Order of two Bloch levels at Γ in a body-centred tetragonal lattice with space group I4₁/amd

A particle in the infinite continuum has H = −∇² + V, with

V = 0.2 C₁ + 0.05 C₂
C₁ = cos x cos z − sin y sin z
C₂ = cos x cos 3z + sin y sin 3z

The coordinates are the phases bᵢ·r of the conventional cell's reciprocal basis, so ∇² = ∂x² + ∂y² + 0.25∂z², with energies in units of ħ²b₁²/2m. Reciprocal vectors G = (h, j, l) have integer entries with h + j + l even, and |G|² = h² + j² + 0.25l².

At Bloch vector k = (0, 0, 0), sector A is even under (x, y, z) → (−x, y, z) and (−y + π/2, −x + π/2, −z + 3π/2), and odd under (−y + π/2, −x + 3π/2, z + π/2). Sector B is even under (−x, y, z) and (x, y + π, −z), and odd under (y + π/2, x + π/2, z + 3π/2). Bound their lowest levels, E_A and E_B, and Δ = E_B − E_A.

Bounds are rounded outwards (lower ones down, upper ones up). Percentages, and bounds on Δ for this V, come from the printed numbers.

Term by term V ≥ −(0.2×2 + 0.05×2) = −0.5, and subdividing the cell proves V ≥ v = −0.253.

Sector A has symmetrized waves of kinetic energy 1, 1.25, 2, …, of which eight are needed.

function | kinetic energy t | mean square
f₁ = sin 2z | 1 | 1/2
f₂ = cos x sin z − sin y cos z | 1.25 | 1/2
f₃ = cos x sin y | 2 | 1/4
f₄ = cos x sin 3z + sin y cos 3z | 3.25 | 1/2
f₅ = cos 2x sin 2z − cos 2y sin 2z | 5 | 1/2
f₆ = cos x sin y cos 4z | 6 | 1/8
f₇ = cos x sin 5z − sin y cos 5z | 7.25 | 1/2
f₈ = cos 2x sin 4z + cos 2y sin 4z | 8 | 1/2

C₁f₁ = (1/2) f₂ + (1/2) f₄
C₂f₁ = −(1/2) f₂ + (1/2) f₇
Vf₁ = 0.075 f₂ + 0.1 f₄ + 0.025 f₇
C₁f₂ = (1/2) f₁ − f₃ + (1/4) f₅
C₂f₂ = −(1/2) f₁ − (1/4) f₅ − f₆ + (1/4) f₈
Vf₂ = 0.075 f₁ − 0.2 f₃ + 0.0375 f₅ − 0.05 f₆ + 0.0125 f₈

So f₁ has energy θ = 1, and squared couplings (after normalization) w₂ = 0.075² = 0.005625, w₄ = 0.1² = 0.01 and w₇ = 0.025² = 0.000625. Orthogonal to f₁ and f₂, H ≥ t + v ≥ 2 − 0.253 = 1.747. So E = 0.9725 is a lower bound if the Schur complement of H − E on f₁ and f₂ is nonnegative. Each other function lowers that by at most the product of its couplings over t + v − E, which leaves 1/2 × [[a, b], [b, c]], with
a = 0.0275 − 0.01/2.0245 − 0.000625/6.0245 ≥ 0.02245
c = 0.2775 − 0.02/0.7745 − (9/6400)/3.7745 − 0.000625/4.7745 − (1/6400)/6.7745 ≥ 0.25115
b = 0.075
As a > 0 and ac ≥ b², E_A ≥ 0.9725. From above, f₁ + u f₂ has energy (1 + 0.15 u + 1.25 u²)/(1 + u²), and u = −0.28 gives E_A ≤ 0.9793.

Sector B starts at t = 1, 1.25, 3.25, …, of which eight are needed.

function | t | mean square
g₁ = cos 2z | 1 | 1/2
g₂ = cos x cos z + sin y sin z | 1.25 | 1/2
g₃ = cos x cos 3z − sin y sin 3z | 3.25 | 1/2
g₄ = cos 2x + cos 2y | 4 | 1
g₅ = cos 2x cos 2z − cos 2y cos 2z | 5 | 1/2
g₆ = cos x sin y sin 4z | 6 | 1/8
g₇ = cos x cos 5z + sin y sin 5z | 7.25 | 1/2
g₈ = cos 2x cos 4z + cos 2y cos 4z | 8 | 1/2

C₁g₁ = (1/2) g₂ + (1/2) g₃
C₂g₁ = (1/2) g₂ + (1/2) g₇
Vg₁ = 0.125 g₂ + 0.1 g₃ + 0.025 g₇
C₁g₂ = (1/2) g₁ + (1/4) g₄ + (1/4) g₅
C₂g₂ = (1/2) g₁ + (1/4) g₅ + g₆ + (1/4) g₈
Vg₂ = 0.125 g₁ + 0.05 g₄ + 0.0625 g₅ + 0.05 g₆ + 0.0125 g₈

Here θ = 1, and w₂ = 0.125² = 0.015625, w₃ = 0.1² = 0.01 and w₇ = 0.025² = 0.000625. Keeping g₁ and g₂, with E = 0.943 below 3.25 − 0.253:
a = 0.057 − 0.01/2.054 − 0.000625/6.054 ≥ 0.052
c = 0.307 − 0.005/2.804 − (1/256)/3.804 − 0.000625/4.804 − (1/6400)/6.804 ≥ 0.304
b = 0.125
As a > 0 and ac ≥ b², E_B ≥ 0.943. From above, g₁ + u g₂ has energy (1 + 0.25 u + 1.25 u²)/(1 + u²), and u = −0.41 gives E_B ≤ 0.949.

So far −0.0363 ≤ Δ ≤ −0.0235, which already puts B lower. Now let P project on a sector's n functions of least kinetic energy, listed above or not. Ritz's upper bound ignores the rest. Schur's lower bound keeps the couplings to them, but lowers V to −0.253 among them. Aronszajn's lowers W = V + 0.253 ≥ 0 to WP(PWP)⁻¹PW, and also bounds the second level, which Temple's inequality needs.

sector | n | Ritz (upper) | Schur | Aronszajn | Temple | (upper − best lower)/splitting | time
A | 1 | 1.000 | 0.921 | 0.932 | 0.799 | 229% | 4 ms
A | 3 | 0.9778 | 0.9731 | 0.9732 | 0.9415 | 16% | 3 ms
A | 7 | 0.97378 | 0.97367 | 0.97367 | 0.97151 | 0.37% | 3 ms
A | 17 | 0.97367364 | 0.97367358 | 0.97367358 | 0.97367170 | 0.00020% | 3 ms
B | 1 | 1.00 | 0.87 | 0.89 | 0.82 | 371% | 4 ms
B | 3 | 0.94452 | 0.94396 | 0.94397 | 0.93879 | 1.9% | 2 ms
B | 7 | 0.944097 | 0.944000 | 0.944000 | 0.942430 | 0.33% | 3 ms
B | 16 | 0.94400344 | 0.94400339 | 0.94400339 | 0.94400201 | 0.00017% | 3 ms

Hence −0.02967025 ≤ Δ ≤ −0.02967014, and B is lower. Among all the levels at this k (uncertified), E_A is band 3 and E_B is band 2.

First-order perturbation theory gives Δ = 0, missing the splitting. Second order gives 1 − 0.005625/0.25 − 0.01/2.25 − 0.000625/6.25 ≈ 0.97296 for A, which is provably too low, by about 2.4% of |Δ|. For B it gives 1 − 0.015625/0.25 − 0.01/2.25 − 0.000625/6.25 ≈ 0.93296, which is provably too low, by about 37% of |Δ|.

By Hellmann–Feynman, ⟨C⟩ is a level's slope in that term's amplitude. Every term has mean 0 in f₁ and g₁. The means in the converged states are uncertified, and the last column is proved.

term | mean in state A | in state B | Δ without the term
C₁ | −0.32 | −0.39 | [−0.000001, 0.000001]
C₂ | 0.27 | −0.36 | [0.00200, 0.00201]

Removing C₂ reverses the order.